One electron in BHe₃¹⁰⁺, with neighbouring nuclei 0.5 bohr apart

Nuclei of charges 5, 2, 2 and 2 are fixed with the last three 0.5 bohr from the first, along perpendicular axes. In atomic units and in the continuum, an electron has h = −∇²/2 − Σ Zₖ/rₖ. Bound its lowest level E.

Final and intermediate bounds are rounded outwards (lower ones down, upper ones up), with their coefficients and those of P rounded in the safe direction and distances between nuclei down. Gaps come from the printed bounds.

1. The united atom. With kinetic shares 5/11, 2/11, 2/11, 2/11, h is an average of atoms of charge 11, so E ≥ −11²/2 = −60.5.

2. One function on each nucleus. With K = (κ² − ∇²)/2, each 1/rₖ is K/κ on e^(−κrₖ) and at most K/(2κ) on its K-orthogonal complement (Coulomb Sturmians). In K's inner product their normalized overlap is S = (1 + κd)e^(−κd) at distance d. So h's nth level is at least −κ²/2 if Σ Zₖ + λₙ ≤ 2κ, where λₙ is the nth largest eigenvalue of SₖₗZₗ.
At κ = 8.05, S is at most 0.0898 (d = 0.5) and 0.0226 (d = 0.5√2), and λ₁ is at most the largest row sum with the weights 1, 0.15, 0.15, 0.15:
nucleus 1: 5 + 0.9·0.0898 ≤ 5.081
nuclei 2, 3 and 4: 2 + (5·0.0898 + 0.6·0.0226)/0.15 ≤ 5.084
As 11 + 5.084 ≤ 2·8.05, E ≥ −8.05²/2 ≥ −32.41.

3. Sharing between pairs of nuclei. Take a charge 5/3 from each end of 1–2, 1–3, 1–4 and a charge 1/6 from each end of 2–3, 2–4, 3–4, and share the kinetic energy in proportion to charge. That makes h an average of diatomics h′ with charges 11/2 and 11/2. Rounding a length down only lowers the lowest level of h′ (Lieb and Simon). Let R be a diatomic's length, and r₁ and r₂ the distances to its ends. Put ξ = (r₁ + r₂)/R, η = (r₂ − r₁)/R, x = η² and ψ = (ξ + c)^σ·e^(−pξ)P(x), with σ = 11R/(2p) − 1. Then h′ψ/ψ + 2p²/R² = (GP/P − f)/(2r₁r₂), where y = 1/(ξ + c),
f = σ[2pc + σ + 1 − 2(p(c² − 1) + cσ)y + (σ − 1)(c² − 1)y²] and GP = (1 − x)(p²P − 2P′ − 4xP″) + 4xP′.
By Barta's inequality, P > 0 and GP ≥ P·max f prove that h′ is at least −2p²/R². P comes from the power series, and a polynomial is nonnegative on [0, 1] if its coefficients' running sums are.
R = 0.5, p = 1.91: σ = 5.5/3.82 − 1 ≈ 0.43979, and c = 0.9 gives f ≤ 2.146 − 0.028y + 0.047y² ≤ 2.146 for 0 < y ≤ 1/1.9. P = 1 + 0.75x + 0.16x² has GP − 2.146P = 0.0021 + 0.058475x + 0.704261x² − 0.583696x³, with running sums 0.0021, 0.060575, 0.764836, 0.18114. So h′ ≥ −2·1.91²/0.5² ≥ −29.19.
R = 0.707, p = 2.48: σ = 7.777/4.96 − 1 ≈ 0.56794, and c = 0.9 gives f ≤ 3.426 − 0.045y + 0.047y² ≤ 3.426 for 0 < y ≤ 1/1.9. P = 1 + 1.36x + 0.47x² + 0.07x³ has GP − 3.426P = 0.0044 + 0.074784x + 0.215924x² + 0.24002x³ − 0.430528x⁴, with running sums 0.0044, 0.079184, 0.295108, 0.535128, 0.1046. So h′ ≥ −2·2.48²/0.707² ≥ −24.61.
Hence E ≥ −(10/11)·29.19 − (1/11)·24.61 ≥ −28.78.

4. A ball around each nucleus. For any vector field F, −∇² ≥ div F − F². Take F outward, of size Z(1 − x²) with x = r/a, in disjoint balls of radius a, and zero outside. In a ball that leaves the potential −W, with W ≤ Z²(1 − x²)²/2 + 2Zx/a + Σ Zₖ/(dₖ − ax), summed over the other nuclei at distances dₖ. That sum is convex, so it lies below its chord. The resulting quartic is convex for x ≥ 0.6, and below that x² − x⁴/2 ≥ 0.82x². Outside the balls the attraction is harmonic, so it peaks on a surface, where it's below W. Hence E ≥ −max W.
Nucleus 1, a = 0.275: the chord runs from 6/0.5 = 12 to 6/0.225 ≤ 26.67, so
W ≤ 24.5 + 51.04x − 25x² + 25x⁴/2 ≤ max(24.5 + 0.6·51.04 − 0.36·20.5, 63.04) = 63.04.
Nuclei 2, 3 and 4, a = 0.225: the chord runs from 5/0.5 + 4/0.7071 ≤ 15.66 to 5/0.275 + 4/0.4821 ≤ 26.48, so
W ≤ 17.66 + 28.60x − 4x² + 2x⁴ ≤ max(17.66 + 0.6·28.60 − 0.36·3.28, 44.26) = 44.26.
So E ≥ −63.04.

5. A trial state. Put e^(−s) at nucleus 1, with s = 5.2r. Its kinetic energy is (1/2)·5.2², and its potential is 5.2·v(s), with v = 1/s − (1/s + 1)e^(−2s).
Charge 5 at the centre: v = 1.
Charge 6 at distance 0.5: s = 2.6 and v ≥ 0.37697.
So E ≤ (1/2)·5.2² − 5.2·(5 + 6·0.37697) ≤ −24.24.

Result: −28.78 ≤ E ≤ −24.24. Relative to the trial state's total binding, 24.24, the gaps are 150% (united atom), 33.7% (Sturmians), 18.7% (pairs of nuclei) and 160% (balls). A Gaussian basis gives −24.68 (uncertified), 4.1 above the lower bound and 0.44 below the upper. The nuclei repel by 30/0.5 + 12/(0.5√2) ≥ 76.97, so the total is at least 48.19, above the −25/2 of separated nuclei.

Second case. Nuclei of charges 5, 2, 2 and 2 are fixed with the last three 0.8 bohr from the first, along perpendicular axes.

1. The united atom. As in the last case.

2. One function on each nucleus.
At κ = 8.03, S is at most 0.0121 (d = 0.8) and 0.0012 (d = 0.8√2), and λ₁ is at most the largest row sum with the weights 1, 0.02, 0.02, 0.02:
nucleus 1: 5 + 0.12·0.0121 ≤ 5.002
nuclei 2, 3 and 4: 2 + (5·0.0121 + 0.08·0.0012)/0.02 ≤ 5.030
As 11 + 5.030 ≤ 2·8.03, E ≥ −8.03²/2 ≥ −32.25.

3. A ball around each nucleus.
Nucleus 1, a = 0.44: the chord runs from 6/0.8 = 7.5 to 6/0.36 ≤ 16.67, so
W ≤ 20 + 31.90x − 25x² + 25x⁴/2 ≤ max(20 + 0.6·31.90 − 0.36·20.5, 39.4) = 39.4.
Nuclei 2, 3 and 4, a = 0.36: the chord runs from 5/0.8 + 4/1.131 ≤ 9.787 to 5/0.44 + 4/0.771 ≤ 16.56, so
W ≤ 11.787 + 17.89x − 4x² + 2x⁴ ≤ max(11.787 + 0.6·17.89 − 0.36·3.28, 27.677) ≤ 27.68.
So E ≥ −39.4.

4. A trial state. Put e^(−s) at nucleus 1, with s = 5r. Its kinetic energy is (1/2)·5², and its potential is 5·v(s), with v = 1/s − (1/s + 1)e^(−2s).
Charge 5 at the centre: v = 1.
Charge 6 at distance 0.8: s = 4 and v ≥ 0.24958.
So E ≤ (1/2)·5² − 5·(5 + 6·0.24958) ≤ −19.98.

Result: −32.25 ≤ E ≤ −19.98. Relative to the trial state's total binding, 19.98, the gaps are 203% (united atom), 61.4% (Sturmians) and 97.2% (balls). The nuclei repel by 30/0.8 + 12/(0.8√2) ≥ 48.10, so the total is at least 15.85, above the −25/2 of separated nuclei.

Third case. Nuclei of charges 5, 2, 2 and 2 are fixed with the last three 1.2 bohr from the first, along perpendicular axes.

1. The united atom. As in the last case.

2. A ball around each nucleus.
Nucleus 1, a = 0.66: the chord runs from 6/1.2 = 5 to 6/0.54 ≤ 11.12, so
W ≤ 17.5 + 21.28x − 25x² + 25x⁴/2 ≤ max(17.5 + 21.28²/(4·20.5), 26.28) = 26.28.
Nuclei 2, 3 and 4, a = 0.54: the chord runs from 5/1.2 + 4/1.697 ≤ 6.524 to 5/0.66 + 4/1.157 ≤ 11.04, so
W ≤ 8.524 + 11.93x − 4x² + 2x⁴ ≤ max(8.524 + 0.6·11.93 − 0.36·3.28, 18.454) ≤ 18.46.
So E ≥ −26.28.

3. A trial state. Put e^(−s) at nucleus 1, with s = 5r. Its kinetic energy is (1/2)·5², and its potential is 5·v(s), with v = 1/s − (1/s + 1)e^(−2s).
Charge 5 at the centre: v = 1.
Charge 6 at distance 1.2: s = 6 and v ≥ 0.16665.
So E ≤ (1/2)·5² − 5·(5 + 6·0.16665) ≤ −17.49.

Result: −26.28 ≤ E ≤ −17.49. Relative to the trial state's total binding, 17.49, the gaps are 246% (united atom) and 50.3% (balls). The nuclei repel by 30/1.2 + 12/(1.2√2) ≥ 32.07, so the total is at least 5.79, above the −25/2 of separated nuclei.